Five particles on a line with contact forces, of masses 1, 1, 1, 1 and 1

In the 1D continuum (ħ = 1), five particles with masses 1, 1, 1, 1 and 1 have
H = p₁²/2 + p₂²/2 + p₃²/2 + p₄²/2 + p₅²/2 − 6δ(x₁₂) − 3δ(x₁₃) − 3δ(x₁₄) − 4δ(x₁₅) − 3δ(x₂₃) − 3δ(x₂₄) − 4δ(x₂₅) − 6δ(x₃₄) − δ(x₃₅) − δ(x₄₅).
E is the bottom of the spectrum at zero total momentum, with no exchange symmetry imposed. Here xᵢⱼ = xᵢ − xⱼ.

Final and intermediate bounds are rounded outwards (lower ones down, upper ones up). Percentage gaps come from the printed bounds.

1. Pairs. If the momentum k is conjugate to a separation x, the lowest level of ak² − gδ(x) is −g²/(4a). A sum of such terms is at least the sum of their minima, and repulsions can be dropped. If each particle splits its kinetic energy equally among its pairs, they get a = 1/4, 1/4, 1/4, 1/4, 1/4, 1/4, 1/4, 1/4, 1/4, 1/4, and E ≥ −(2·36/(1/4) + 4·9/(1/4) + 2·16/(1/4) + 2/(1/4))/4 = −142.

2. Local energy. The kinks of ψ = exp(−(1/2)(6|x₁₂| + 3|x₁₃| + 3|x₁₄| + 4|x₁₅| + 3|x₂₃| + 3|x₂₄| + 4|x₂₅| + 6|x₃₄| + |x₃₅| + |x₄₅|)) cancel every δ. With the particles in a given order, ψ decays along each gap at a rate that sums the coefficients across it. Let Q = Σ (change of rate at a particle)²/(its mass). With rates in units of 1/2, Hψ/ψ = −(1/8)Q. Up to symmetry, with relative multiplicities marked ×, the orders are
12345 (×2): rates 16, 20, 21, 10; Q = 16² + 4² + 1² + 11² + 10² = 494
12354 (×2): rates 16, 20, 21, 13; Q = 16² + 4² + 1² + 8² + 13² = 506
12534 (×2): rates 16, 20, 14, 13; Q = 16² + 4² + 6² + 1² + 13² = 478
13245 (×2): rates 16, 23, 21, 10; Q = 16² + 7² + 2² + 11² + 10² = 530
13254 (×2): rates 16, 23, 21, 13; Q = 16² + 7² + 2² + 8² + 13² = 542
13425 (×2): rates 16, 23, 18, 10; Q = 16² + 7² + 5² + 8² + 10² = 494
13452 (×2): rates 16, 23, 18, 16; Q = 16² + 7² + 5² + 2² + 16² = 590
13524 (×2): rates 16, 23, 23, 13; Q = 16² + 7² + 10² + 13² = 574
13542: rates 16, 23, 23, 16; Q = 16² + 7² + 7² + 16² = 610
15234 (×2): rates 16, 18, 14, 13; Q = 16² + 2² + 4² + 1² + 13² = 446
15324 (×2): rates 16, 18, 23, 13; Q = 16² + 2² + 5² + 10² + 13² = 554
31245 (×2): rates 13, 23, 21, 10; Q = 13² + 10² + 2² + 11² + 10² = 494
31254 (×2): rates 13, 23, 21, 13; Q = 13² + 10² + 2² + 8² + 13² = 506
31425 (×2): rates 13, 23, 18, 10; Q = 13² + 10² + 5² + 8² + 10² = 458
31524: rates 13, 23, 23, 13; Q = 13² + 10² + 10² + 13² = 538
34125 (×2): rates 13, 14, 18, 10; Q = 13² + 1² + 4² + 8² + 10² = 350
By Barta's inequality the worst order, 13542, gives E ≥ −(1/8)·610 = −76.25.

3. The same ψ as a trial state. An order's weight is its relative multiplicity (1 unless marked) over the product of its rates:
Σ weights = 2/67200 + 2/87360 + 2/58240 + 2/77280 + 2/100464 + 2/66240 + 2/105984 + 2/110032 + 1/135424 + 2/52416 + 2/86112 + 2/62790 + 2/81627 + 2/53820 + 1/89401 + 2/32760 ≤ 0.00043455,
Σ weights·Q = 988/67200 + 1012/87360 + 956/58240 + 1060/77280 + 1084/100464 + 988/66240 + 1180/105984 + 1148/110032 + 610/135424 + 892/52416 + 1108/86112 + 988/62790 + 1012/81627 + 916/53820 + 538/89401 + 700/32760 ≥ 0.21061,
so E ≤ −(1/8)·0.21061/0.00043455 ≤ −60.58.

Result: −76.25 ≤ E ≤ −60.58. Relative to the trial state's total binding, 60.58, the gaps are 134% (equal shares) and 25.9% (local energy). Orders equivalent to 13542 hold 1.7% of ψ², and those equivalent to 34125, with the largest weight, hold 14.0%.

The same argument bounds each pair of fragments. Their largest Q add up to one of these values, each shown for one split:
2345 and 1: 10² + 4² + 4² + 10² = 232
1245 and 3: 13² + 1² + 1² + 13² = 340
1234 and 5: 12² + 6² + 6² + 12² = 360
345 and 12: 7² + 7² + 6² + 6² = 170
245 and 13: 7² + 2² + 5² + 3² + 3² = 96
234 and 15: 9² + 9² + 4² + 4² = 194
125 and 34: 10² + 10² + 6² + 6² = 272
124 and 35: 9² + 9² + 1² + 1² = 164
So the break-up threshold is at least −(1/8)·360 = −45, and the cluster is bound by at least 15.58.

Second case. Five particles with masses 1, 1, 1, 1 and 1 have
H = p₁²/2 + p₂²/2 + p₃²/2 + p₄²/2 + p₅²/2 − 6δ(x₁₂) − 2δ(x₁₃) − 2δ(x₁₄) − δ(x₁₅) − 2δ(x₂₃) − 2δ(x₂₄) − δ(x₂₅) − 4δ(x₃₄).

1. Pairs. If each particle splits its kinetic energy equally among its attractive pairs, they get a = 1/4, 7/24, 7/24, 3/8, 7/24, 7/24, 3/8, 1/3, and E ≥ −(36/(1/4) + 4·4/(7/24) + 2/(3/8) + 16/(1/3))/4 = −1324/21 ≥ −63.05.

2. Local energy. The kinks of ψ = exp(−(1/2)(6|x₁₂| + 2|x₁₃| + 2|x₁₄| + |x₁₅| + 2|x₂₃| + 2|x₂₄| + |x₂₅| + 4|x₃₄|)) cancel every δ. With rates in units of 1/2, Hψ/ψ = −(1/8)Q. Up to symmetry, with relative multiplicities marked ×, the orders are
12345 (×2): rates 11, 10, 10, 2; Q = 11² + 1² + 8² + 2² = 190
12354 (×2): rates 11, 10, 10, 8; Q = 11² + 1² + 2² + 8² = 190
12534 (×2): rates 11, 10, 8, 8; Q = 11² + 1² + 2² + 8² = 190
13245 (×2): rates 11, 15, 10, 2; Q = 11² + 4² + 5² + 8² + 2² = 230
13254 (×2): rates 11, 15, 10, 8; Q = 11² + 4² + 5² + 2² + 8² = 230
13425 (×2): rates 11, 15, 11, 2; Q = 11² + 4² + 4² + 9² + 2² = 238
13452 (×2): rates 11, 15, 11, 11; Q = 11² + 4² + 4² + 11² = 274
13524 (×2): rates 11, 15, 15, 8; Q = 11² + 4² + 7² + 8² = 250
13542: rates 11, 15, 15, 11; Q = 11² + 4² + 4² + 11² = 274
15234 (×2): rates 11, 11, 8, 8; Q = 11² + 3² + 8² = 194
15324 (×2): rates 11, 11, 15, 8; Q = 11² + 4² + 7² + 8² = 250
31245 (×2): rates 8, 15, 10, 2; Q = 8² + 7² + 5² + 8² + 2² = 206
31254 (×2): rates 8, 15, 10, 8; Q = 8² + 7² + 5² + 2² + 8² = 206
31425 (×2): rates 8, 15, 11, 2; Q = 8² + 7² + 4² + 9² + 2² = 214
31524: rates 8, 15, 15, 8; Q = 8² + 7² + 7² + 8² = 226
34125 (×2): rates 8, 8, 11, 2; Q = 8² + 3² + 9² + 2² = 158
By Barta's inequality a worst order, 13452, gives E ≥ −(1/8)·274 = −34.25.

3. The same ψ as a trial state.
Σ weights = 2/2200 + 2/8800 + 2/7040 + 2/3300 + 2/13200 + 2/3630 + 2/19965 + 2/19800 + 1/27225 + 2/7744 + 2/14520 + 2/2400 + 2/9600 + 2/2640 + 1/14400 + 2/1408 ≤ 0.0066521,
Σ weights·Q = 380/2200 + 380/8800 + 380/7040 + 460/3300 + 460/13200 + 476/3630 + 548/19965 + 500/19800 + 274/27225 + 388/7744 + 500/14520 + 412/2400 + 412/9600 + 428/2640 + 226/14400 + 316/1408 ≥ 1.3393,
so E ≤ −(1/8)·1.3393/0.0066521 ≤ −25.16.

Result: −34.25 ≤ E ≤ −25.16. Relative to the trial state's total binding, 25.16, the gaps are 151% (equal shares) and 36.1% (local energy). Orders equivalent to 13452 hold 1.5% of ψ², and those equivalent to 34125, with the largest weight, hold 21.4%.

The same argument bounds each pair of fragments. Their largest Q add up to one of these values, each shown for one split:
2345 and 1: 6² + 1² + 6² + 1² = 74
1245 and 3: 9² + 9² = 162
1234 and 5: 10² + 4² + 4² + 10² = 232
345 and 12: 4² + 4² + 6² + 6² = 104
245 and 13: 3² + 2² + 1² + 2² + 2² = 22
125 and 34: 7² + 7² + 4² + 4² = 130
124 and 35: 8² + 8² = 128
So the break-up threshold is at least −(1/8)·232 = −29, which is too low for −25.16 to prove binding.

Third case. Five particles with masses 1, 1, 1, 1 and 1 have
H = p₁²/2 + p₂²/2 + p₃²/2 + p₄²/2 + p₅²/2 + δ(x₁₂) − δ(x₁₃) − δ(x₁₄) − 3δ(x₁₅) − δ(x₂₃) − δ(x₂₄) − 3δ(x₂₅) − δ(x₃₄) − 2δ(x₃₅) − 2δ(x₄₅).

1. Pairs. If each particle splits its kinetic energy equally among its attractive pairs, they get a = 7/24, 7/24, 7/24, 7/24, 7/24, 7/24, 1/4, 1/4, 1/4, and E ≥ −(4/(7/24) + 2·9/(7/24) + 1/(1/4) + 2·4/(1/4))/4 = −195/7 ≥ −27.86.

2. Local energy. The kinks of ψ = exp(−(1/2)(−|x₁₂| + |x₁₃| + |x₁₄| + 3|x₁₅| + |x₂₃| + |x₂₄| + 3|x₂₅| + |x₃₄| + 2|x₃₅| + 2|x₄₅|)) cancel every δ. With rates in units of 1/2, Hψ/ψ = −(1/8)Q. Up to symmetry, with relative multiplicities marked ×, the orders are
12345 (×2): rates 4, 10, 11, 10; Q = 4² + 6² + 1² + 1² + 10² = 154
12354 (×2): rates 4, 10, 11, 5; Q = 4² + 6² + 1² + 6² + 5² = 114
12534 (×2): rates 4, 10, 8, 5; Q = 4² + 6² + 2² + 3² + 5² = 90
13245 (×2): rates 4, 7, 11, 10; Q = 4² + 3² + 4² + 1² + 10² = 142
13254 (×2): rates 4, 7, 11, 5; Q = 4² + 3² + 4² + 6² + 5² = 102
13425 (×2): rates 4, 7, 8, 10; Q = 4² + 3² + 1² + 2² + 10² = 130
13452 (×2): rates 4, 7, 8, 4; Q = 4² + 3² + 1² + 4² + 4² = 58
13524 (×2): rates 4, 7, 7, 5; Q = 4² + 3² + 2² + 5² = 54
13542: rates 4, 7, 7, 4; Q = 4² + 3² + 3² + 4² = 50
15234 (×2): rates 4, 8, 8, 5; Q = 4² + 4² + 3² + 5² = 66
15324 (×2): rates 4, 8, 7, 5; Q = 4² + 4² + 1² + 2² + 5² = 62
31245 (×2): rates 5, 7, 11, 10; Q = 5² + 2² + 4² + 1² + 10² = 146
31254 (×2): rates 5, 7, 11, 5; Q = 5² + 2² + 4² + 6² + 5² = 106
31425 (×2): rates 5, 7, 8, 10; Q = 5² + 2² + 1² + 2² + 10² = 134
31524: rates 5, 7, 7, 5; Q = 5² + 2² + 2² + 5² = 58
34125 (×2): rates 5, 8, 8, 10; Q = 5² + 3² + 2² + 10² = 138
By Barta's inequality the worst order, 12345, gives E ≥ −(1/8)·154 = −19.25.

3. The same ψ as a trial state.
Σ weights = 2/4400 + 2/2200 + 2/1600 + 2/3080 + 2/1540 + 2/2240 + 2/896 + 2/980 + 1/784 + 2/1280 + 2/1120 + 2/3850 + 2/1925 + 2/2800 + 1/1225 + 2/3200 ≤ 0.018066,
Σ weights·Q = 308/4400 + 228/2200 + 180/1600 + 284/3080 + 204/1540 + 260/2240 + 116/896 + 108/980 + 50/784 + 132/1280 + 124/1120 + 292/3850 + 212/1925 + 268/2800 + 58/1225 + 276/3200 ≥ 1.5594,
so E ≤ −(1/8)·1.5594/0.018066 ≤ −10.78.

Result: −19.25 ≤ E ≤ −10.78. Relative to the trial state's total binding, 10.78, the gaps are 158% (equal shares) and 78.6% (local energy). Orders equivalent to 12345 hold 2.5% of ψ², and those equivalent to 13452, with the largest weight, hold 12.4%.

The same argument bounds each pair of fragments. Their largest Q (0 for one without attraction) add up to one of these values, each shown for one split:
2345 and 1: 5² + 2² + 7² = 78
1245 and 3: 3² + 5² + 8² = 98
1234 and 5: 1² + 3² + 1² + 3² = 20
345 and 12: 3² + 1² + 4² = 26
245 and 13: 4² + 1² + 5² + 1² + 1² = 44
125 and 34: 2² + 4² + 6² + 1² + 1² = 58
124 and 35: 2² + 2² + 2² + 2² = 16
So the break-up threshold is at least −(1/8)·98 = −12.25, which is too low for −10.78 to prove binding.